Two qubits with antisymmetric exchange, and one mode with tilted coupling

With Pauli matrices X, Y, Z and an untruncated oscillator a, in units of a's quantum,
H = X₁Z₂ − Z₁X₂ + a†a + (0.8(X₁ − X₂) + 0.4(Z₁ − Z₂))(a + a†).
Bound the ground energy E from below, by sums of squares and by constraints on the ground state's moments.

Bounds are rounded outwards (lower ones down, upper ones up). Gaps and percentages come from the printed numbers, unless stated otherwise.

H is real and commutes with Y₁Y₂(−1)^(a†a). A Ritz state with up to 20 quanta gives E ≤ −3.54499, which is S ≈ 1.54 below the uncoupled level at −2.000. Dropping the square A†A with A = 0.8(X₁ − X₂) + 0.4(Z₁ − Z₂) + a leaves −1.6 + 1.28X₁X₂ + 1.64X₁Z₂ − 0.36Z₁X₂ + 0.32Z₁Z₂, so E ≥ −4.1613, a gap of 0.40 S.

Any other squares A†A may be dropped too, if what remains acts on the qubits alone. Letting A combine a, a† and qubit operators of the same symmetry gives −3.6624, closing 81% of that gap. Further terms in A, the best pair first, with the runners-up in brackets:
Z₁X₂a and Z₁X₂a†: −3.5984, 91% closed (in their place, the pair with Y₁Y₂a would reach about −3.6107 and that with Z₁Z₂a −3.6181).
iY₁a and iY₁a†: −3.5780, 95% closed (in their place, the pair with X₁X₂a would reach about −3.5780 and that with iY₂a −3.5921).
Z₁Z₂a and Z₁Z₂a†: −3.5637, 97% closed (in their place, the pair with Y₁Y₂a would reach about −3.5695 and that with iY₂a −3.5752).

Pruned and rounded, such a certificate is H = R + Σ Qᵢⱼvᵢ†vⱼ, with Q positive semidefinite and given by its lower triangle:
v = (X₁, Z₁, X₂, iY₁X₂, iY₁Z₂, iZ₁Y₂, a, a†, Z₁X₂a, Z₁X₂a†),
Q = [0.411; −0.191, 1.076; 0.134, −0.329, 0.132; 0.375, −0.437, 0.242, 0.586; −0.239, 0.55, −0.146, −0.156, 0.528; −0.074, −0.215, 0.108, 0.226, 0.173, 0.382; 0.081, 0.033, 0.006, 0.052, −0.019, −0.037, 0.023; 0.085, 0.034, 0.007, 0.056, −0.019, −0.037, 0.022, 0.025; 0.136, −0.754, 0.303, 0.558, −0.123, 0.483, −0.028, −0.027, 0.896; 0.132, −0.059, 0.03, 0.076, −0.123, −0.083, 0.027, 0.028, −0.022, 0.056].
Expanding reproduces H's terms with oscillators, for example:
X₁a: 0.081 + 0.085 + 0.558 + 0.076 = 0.8
Z₁a: 0.033 + 0.034 + 0.303 + 0.03 = 0.4
X₂a: −0.754 − 0.059 + 0.006 + 0.007 = −0.8
Z₂a: −0.483 + 0.083 = −0.4
a†a: 0.023 + 0.025 + 0.896 + 0.056 = 1
iX₁Y₂a: −0.123 + 0.123 = 0
iY₁X₂a: −0.136 + 0.132 − 0.052 + 0.056 = 0
iY₁Z₂a: 0.019 − 0.019 = 0
iZ₁Y₂a: 0.037 − 0.037 = 0
a²: 0.022 − 0.022 = 0
What remains is R = −3.196 + 0.26X₁X₂ + 0.352(X₁Z₂ + Z₁X₂) + 0.44Y₁Y₂ − 0.262Z₁Z₂, whose lowest eigenvalue gives E ≥ −3.638. This short version closes 85% of the first gap.

Allowing every A that is linear in the oscillator is the same as minimizing ⟨H⟩ over moments of degree 2 with all ⟨A†A⟩ ≥ 0, and gives −3.5637. An eigenstate also has ⟨[H, O]⟩ = 0, which that optimum violates. Of the most violated cases, these four gain most, with shares from unrounded bounds:
[H, X₁a] = −0.8 + 0.4iY₁ + 0.8X₁X₂ + 0.4X₁Z₂ − X₁a − 2iY₁X₂a + 0.8i(Y₁a² + Y₁a†a) has the mean 0.16. Imposed alone, it closes 31% of what is left.
[H, Z₂a] = 0.4 + 0.8iY₂ − 0.8X₁Z₂ − 0.4Z₁Z₂ − Z₂a + 2iZ₁Y₂a + 1.6i(Y₂a² + Y₂a†a) has the mean −0.32. Imposed alone, it closes 31% of what is left.
[H, Z₁a] = −0.4 − 0.8iY₁ + 0.8Z₁X₂ + 0.4Z₁Z₂ − Z₁a − 2iY₁Z₂a − 1.6i(Y₁a² + Y₁a†a) has the mean −0.33. Imposed alone, it closes 25% of what is left.
[H, X₂a] = 0.8 − 0.4iY₂ − 0.8X₁X₂ − 0.4Z₁X₂ − X₂a + 2iX₁Y₂a − 0.8i(Y₂a² + Y₂a†a) has the mean 0.17. Imposed alone, it closes 17% of what is left.
A ground state has ⟨O†[H, O]⟩ ≥ 0 as well, since O cannot lower its energy. One case limits the fourth moment:
O = a²: ⟨1.6(X₁a†²a − X₂a†²a) + 0.8(Z₁a†²a − Z₂a†²a) + 2a†²a²⟩ ≤ 0.

In the table O runs over the products whose commutator fits the degree, and ⟨Oᵢ†[H, Oⱼ]⟩ is a positive matrix.
constraints | moments | lower bound | gap/S | time
degree 2: squares | 27 | −3.5637 | 0.012 | 20 ms
and [H, O] | 27 | −3.5541 | 0.0059 | 20 ms
and O†[H, O] | 27 | −3.5541 | 0.0059 | 40 ms
degree 4: squares alone | 65 | −3.5637 | 0.012 | 60 ms
and O†[H, O] for O = a² | 65 | −3.5543 | 0.0060 | 30 ms
and [H, O] | 65 | −3.5468 | 0.0012 | 40 ms
and O†[H, O] | 65 | −3.54572* | 4.7e-4 | 0.1 s
*Proved, but the solver was too inaccurate to tell whether these constraints give more.
Squares of degree 4 alone gain nothing, as their quartic terms cannot cancel. The solver's residuals are bounded with the ground state's ‖aᵏψ‖ ≤ 2.4ᵏ, which follows from taking those powers for O. Maximizing ⟨H⟩ under the last row's constraints gives E ≤ −3.5397 with no trial state.

With ⟨H⟩ held below the Ritz bound, the sixth row encloses these moments of the equal mixture of ground states:
moment | first row's optimum (uncertified) | proved
⟨X₁Z₂⟩ | −0.691 | [−0.703, −0.693]
⟨Z₁X₂⟩ | 0.036 | [0.00, 0.03]
⟨X₁a⟩ | −1.624 | [−1.62, −1.57]
⟨Z₁a⟩ | −0.231 | [−0.27, −0.25]
⟨X₂a⟩ | 1.159 | [1.14, 1.19]
⟨Z₂a⟩ | 1.160 | [1.11, 1.14]
⟨a²⟩ | 2.782 | [2.72, 2.81]
⟨a†a⟩ | 2.728 | [2.63, 2.76]